The anatomy of a DQG certificate for malononitrile (C₃H₂N₂) with C–C at 2.9 Å, (8e, 8o)

The model geometry is C2v, with these bond lengths in Å: C1–N1, C3–N2 1.14; C1–C2, C2–C3 1.45; C2–H1, C2–H2 1.10. Angles: N1–C1–C2 180°, C2–C3–N2 180°, C3–C2–C1 110°, H1–C2–C1 109°. From there C1–C2 and C2–C3 are set to 2.9 Å, the pieces moving rigidly. H is the Coulomb Hamiltonian of 8 electrons in the 8 natural orbitals of a ¹A₁ CASSCF/6-31G solution, with 13 inner orbitals (6 a₁, 1 a₂, 1 b₁, 5 b₂) kept full. This finite model is defined by its integrals in double precision, and its lower bounds say nothing about the continuum.

Orbitals (C2v labels; main atomic weights):
1 (a₁): σ(C–H); C2 2s 51%, H 1s 40%
2 (b₁): σ(C–H); C2 2p 57%, H 1s 42%
3 (b₂): σ(C–C); C2 2p 36%, C1/C3 2p 34%
4 (a₁): σ(C–C); C2 2p 37%, C1/C3 2p 27%, C1/C3 2s 20%
5 (a₁): σ*(C–C); C2 2p 36%, C1/C3 2p 24%, C1/C3 2s 22%
6 (b₂): σ*(C–C); C2 2p 63%, C1/C3 2p 17%
7 (b₁): σ*(C–H); H 1s 57%, C2 2p 40%
8 (a₁): σ*(C–H); H 1s 55%, C2 2s 25%

The determinant Φ with occupations |22220000⟩ lies at −223.0020 hartree. E is H's lowest singlet eigenvalue, in millihartree (mEh) from there, and −E will be called the correlation energy. Which spin and symmetry blocks of the D, Q and G conditions carry the lower bound, and which squares hold its slack?

Energy bounds are rounded outwards (lower ones down, upper ones up). The gaps and percentages that follow come from the printed numbers, except the channels' shares in Φ and Ψ, which are rounded to add up to 100%.

⟨H⟩ is linear in the one- and two-electron density matrices (the moments), so its minimum under conditions that every state obeys is a lower bound, here certified in interval arithmetic. The minimizing moments are called the optimum. With annihilators a, occupations n = a†a and their total N, ⟨B†B⟩ ≥ 0 for any linear combination B of monomials aa (D), a†a† (Q) or a†a (G). For aaa (T1) or a†aa (T2), the three-electron terms cancel in ⟨B†B + BB†⟩ ≥ 0. T2′ is ⟨B†B + CC†⟩ ≥ 0, where C is of type a†aa and B adds single annihilators to it. The moments are spin-invariant, and obey the sum rules ⟨X(N − 8)⟩ = ⟨XS_z⟩ = 0 for X = 1 or a†a. So the 8 electrons form 10 singlet and 18 triplet pairs, as do the 8 holes. The singlet operators are P(p,q) = (a_p↑a_q↓ + a_q↑a_p↓)/√2, P(p,p) = a_p↑a_p↓ and C(p,q) = (a†_p↑a_q↑ + a†_p↓a_q↓)/√2, and the triplets are represented by R(p,q) = a_p↑a_q↑ and M(p,q) = a†_p↑a_q↓. Each condition thus splits into a singlet and a triplet channel, which are matrices with a row for each operator.

Full CI (492 ¹A₁ functions) gives a state Ψ with the leading weights |22220000⟩ 0.577, |22111100⟩ 0.158, |22202000⟩ 0.099, |22020200⟩ 0.063, |22002200⟩ 0.037, |22022000⟩ 0.028 and occupations 1.980, 1.971, 1.560, 1.540, 0.512, 0.390, 0.025, 0.022. With such a weight, Φ may lie well above the Hartree–Fock determinant, which would make relative gaps look smaller. Ψ proves E ≤ −256.208 and is numerically exact, so a lower bound's gap to that is its own slack. DQG gives E ≥ −282.8 in 0.2 s, a gap of 26.592 mEh, or 10% of the correlation energy.

The multipliers found write H − L = Σ w B†B, with L the bound and w ≥ 0 in mEh, up to the sum rules and the spin average. So in Φ the squares add up to −L = 282.8 mEh. These are the largest, with the leading terms of each normalized B (all such details are uncertified).
block | terms of B that annihilate Φ | its other terms | w | ⟨B†B⟩ in Φ | product
G singlet A₁ | 0.65 C(2,7) − 0.57 C(1,8) + 0.24 C(4,5) + … | 0.18 C(5,4) + 0.16 C(6,3) + 0.11 C(7,2) − 0.09 C(8,1) − 0.09 C(3,3) + … | 908 | 0.077 | 69.9
Q singlet B₂ | 0.64 P†(3,4) − 0.56 P†(3,5) − 0.39 P†(4,6) + … | 0.35 P†(5,6) + … | 265 | 0.12 | 31.8
Q singlet A₁ | 0.53 P†(3,3) − 0.49 P†(4,5) − 0.48 P†(3,6) + … | 0.27 P†(5,5) + 0.20 P†(6,6) + … | 262 | 0.12 | 31.4
G singlet A₁ | 0.48 C(4,5) + 0.46 C(1,8) + 0.37 C(1,4) + … | 0.27 C(5,4) + 0.17 C(6,3) − 0.13 C(1,1) + 0.13 C(4,4) + … | 237 | 0.10 | 23.7
That is 55% of the sum.

In Ψ they add up to the gap, and the bound would be exact if every B annihilated Ψ. These are the largest there.
block | terms of B that annihilate Φ | its other terms | w | ⟨B†B⟩ in Ψ | product
G singlet A₁ | 0.65 C(2,7) − 0.57 C(1,8) + 0.24 C(4,5) + … | 0.18 C(5,4) + 0.16 C(6,3) + 0.11 C(7,2) − 0.09 C(8,1) − 0.09 C(3,3) + … | 908 | 0.0019 | 1.73
Q singlet A₁ | 0.87 P†(1,1) + 0.29 P†(2,2) + 0.18 P†(2,7) + … | 0.12 P†(6,6) + 0.09 P†(5,5) + 0.07 P†(8,8) + 0.06 P†(7,7) + 0.03 P†(5,8) | 363 | 0.0043 | 1.56
G triplet A₁ | 0.71 M(1,1) − 0.47 M(7,7) − 0.27 M(8,8) + … | −0.02 M(8,1) − 0.01 M(6,3) + … | 341 | 0.0041 | 1.40
G singlet B₂ | 0.51 C(1,6) + 0.47 C(4,6) + 0.37 C(1,3) + … | 0.23 C(5,3) + 0.14 C(6,4) + 0.07 C(6,1) − 0.05 C(8,3) | 175 | 0.0077 | 1.35
That is 23% of the sum.

Each channel's share of those two sums, over all its squares before rounding, and the bound without it:
channel | rows | in Φ | in Ψ | E ≥ without it | factor on the gap
D singlet | 36 | 5% | 12% | −289.1 | ×1.24
D triplet | 28 | < 1% | 6% | −285.1 | ×1.09
Q singlet | 36 | 30% | 16% | −300.0 | ×1.65
Q triplet | 28 | < 1% | 2% | −282.9 | ×1.00
G singlet | 64 | 53% | 42% | −766 | ×19.2
G triplet | 64 | 12% | 22% | −291.6 | ×1.33

Without the G singlet, the optimum violates G, for example on orbitals 3, 4 [σ(C–C)] and 5, 6 [σ*(C–C)]. Take B₁ = a†₅↑a₄↑, B₂ = a†₃↑a₆↑ and B₃ = a†₃↓a₆↓.
rounded mean of | Ψ | optimum
B₁†B₁ = n₄↑(1−n₅↑) = n₄↑ − n₄↑n₅↑ | 0.692 | 0.635
B₂†B₂ = (1−n₃↑)n₆↑ = n₆↑ − n₃↑n₆↑ | 0.142 | 0.249
B₃†B₃ = (1−n₃↓)n₆↓ = n₆↓ − n₃↓n₆↓ | 0.142 | 0.249
B₁†B₂ = a†₄↑a₅↑a†₃↑a₆↑ = −a†₃↑a†₄↑a₆↑a₅↑ | 0.040 | −0.400
B₁†B₃ = a†₄↑a₅↑a†₃↓a₆↓ = −a†₃↓a†₄↑a₆↓a₅↑ | −0.171 | −0.426
B₂†B₃ = a†₆↑a₃↑a†₃↓a₆↓ = −a†₃↓a†₆↑a₆↓a₃↑ | −0.014 | −0.022
For B = B₁ + B₂ + B₃, the last column gives ⟨B†B⟩ = 0.635 + 0.249 + 0.249 − 2×0.400 − 2×0.426 − 2×0.022 = −0.563, against 0.686 in Ψ.

Without the Q singlet, the optimum violates Q, for example on orbitals 3, 4 [σ(C–C)] and 5 [σ*(C–C)]. Take B₁ = a†₅↑a†₅↓, B₂ = a†₄↑a†₄↓ and B₃ = a†₃↑a†₃↓.
rounded mean of | Ψ | optimum
B₁†B₁ = (1−n₅↑)(1−n₅↓) = 1 − n₅↑ − n₅↓ + n₅↑n₅↓ | 0.660 | 0.583
B₂†B₂ = (1−n₄↑)(1−n₄↓) = 1 − n₄↑ − n₄↓ + n₄↑n₄↓ | 0.146 | 0.157
B₃†B₃ = (1−n₃↑)(1−n₃↓) = 1 − n₃↑ − n₃↓ + n₃↑n₃↓ | 0.136 | 0.152
B₁†B₂ = a₅↓a₅↑a†₄↑a†₄↓ = a†₄↑a†₄↓a₅↓a₅↑ | −0.295 | −0.293
B₁†B₃ = a₅↓a₅↑a†₃↑a†₃↓ = a†₃↑a†₃↓a₅↓a₅↑ | −0.142 | −0.161
B₂†B₃ = a₄↓a₄↑a†₃↑a†₃↓ = a†₃↑a†₃↓a₄↓a₄↑ | 0.069 | −0.013
For B = B₁ + 2B₂ + B₃, the last column gives ⟨B†B⟩ = 0.583 + 4×0.157 + 0.152 − 4×0.293 − 2×0.161 − 4×0.013 = −0.183, against 0.192 in Ψ.

Without the G triplet, the optimum violates G, for example on orbitals 3, 4 [σ(C–C)]. Take B₁ = a†₃↑a₃↓ and B₂ = a†₄↑a₄↓.
rounded mean of | Ψ | optimum
B₁†B₁ = (1−n₃↑)n₃↓ = n₃↓ − n₃↑n₃↓ | 0.084 | 0.089
B₂†B₂ = (1−n₄↑)n₄↓ = n₄↓ − n₄↑n₄↓ | 0.084 | 0.084
B₁†B₂ = a†₃↓a₃↑a†₄↑a₄↓ = a†₃↓a†₄↑a₄↓a₃↑ | −0.077 | −0.097
In the last column the cross term's size exceeds the Cauchy–Schwarz limit √(0.089×0.084) = 0.086. For B = B₁ + B₂, ⟨B†B⟩ = 0.089 + 0.084 − 2×0.097 = −0.021, against 0.014 in Ψ.

Without the D singlet, the optimum violates D, for example on orbitals 3 [σ(C–C)] and 6 [σ*(C–C)]. Take B₁ = a₃↓a₃↑ and B₂ = a₆↓a₆↑.
rounded mean of | Ψ | optimum
B₁†B₁ = n₃↑n₃↓ | 0.696 | 0.694
B₂†B₂ = n₆↑n₆↓ | 0.111 | 0.074
B₁†B₂ = a†₃↑a†₃↓a₆↓a₆↑ | −0.258 | −0.265
In the last column the cross term's size exceeds the Cauchy–Schwarz limit √(0.694×0.074) = 0.227. For B = B₁ + 3B₂, ⟨B†B⟩ = 0.694 + 9×0.074 − 6×0.265 = −0.230, against 0.147 in Ψ.

Without the D triplet, the optimum violates D, for example on orbitals 2 [σ(C–H)] and 7 [σ*(C–H)]. For B = a₇↑a₂↑, B†B = n₂↑n₇↑ has the mean 0.003 in Ψ, but −0.003 in that optimum.

Dropping a single symmetry block of G gives these lower bounds, and factors on the gap.
symmetry | rows | singlet | triplet
A₁ | 24 | −762 (×19.0) | −291.1 (×1.31)
A₂ | 8 | −283.3 (×1.02) | −282.8 (×1.00)
B₁ | 16 | −291.1 (×1.31) | −284.7 (×1.07)
B₂ | 16 | −303.3 (×1.77) | −283.2 (×1.02)

Adding three-index channels to DQG, one at a time:
added | rows | E ≥ | gap closed | seconds
T1 doublet | 168 | −265.24 | 66% | 0.3
T1 quartet | 56 | −281.2 | 6.0% | 0.2
T2′ doublet | 520 | −257.541 | 95% | 1.3
T2′ quartet | 224 | −267.90 | 56% | 0.3
all four | 968 | −257.444 | 95% | 1.4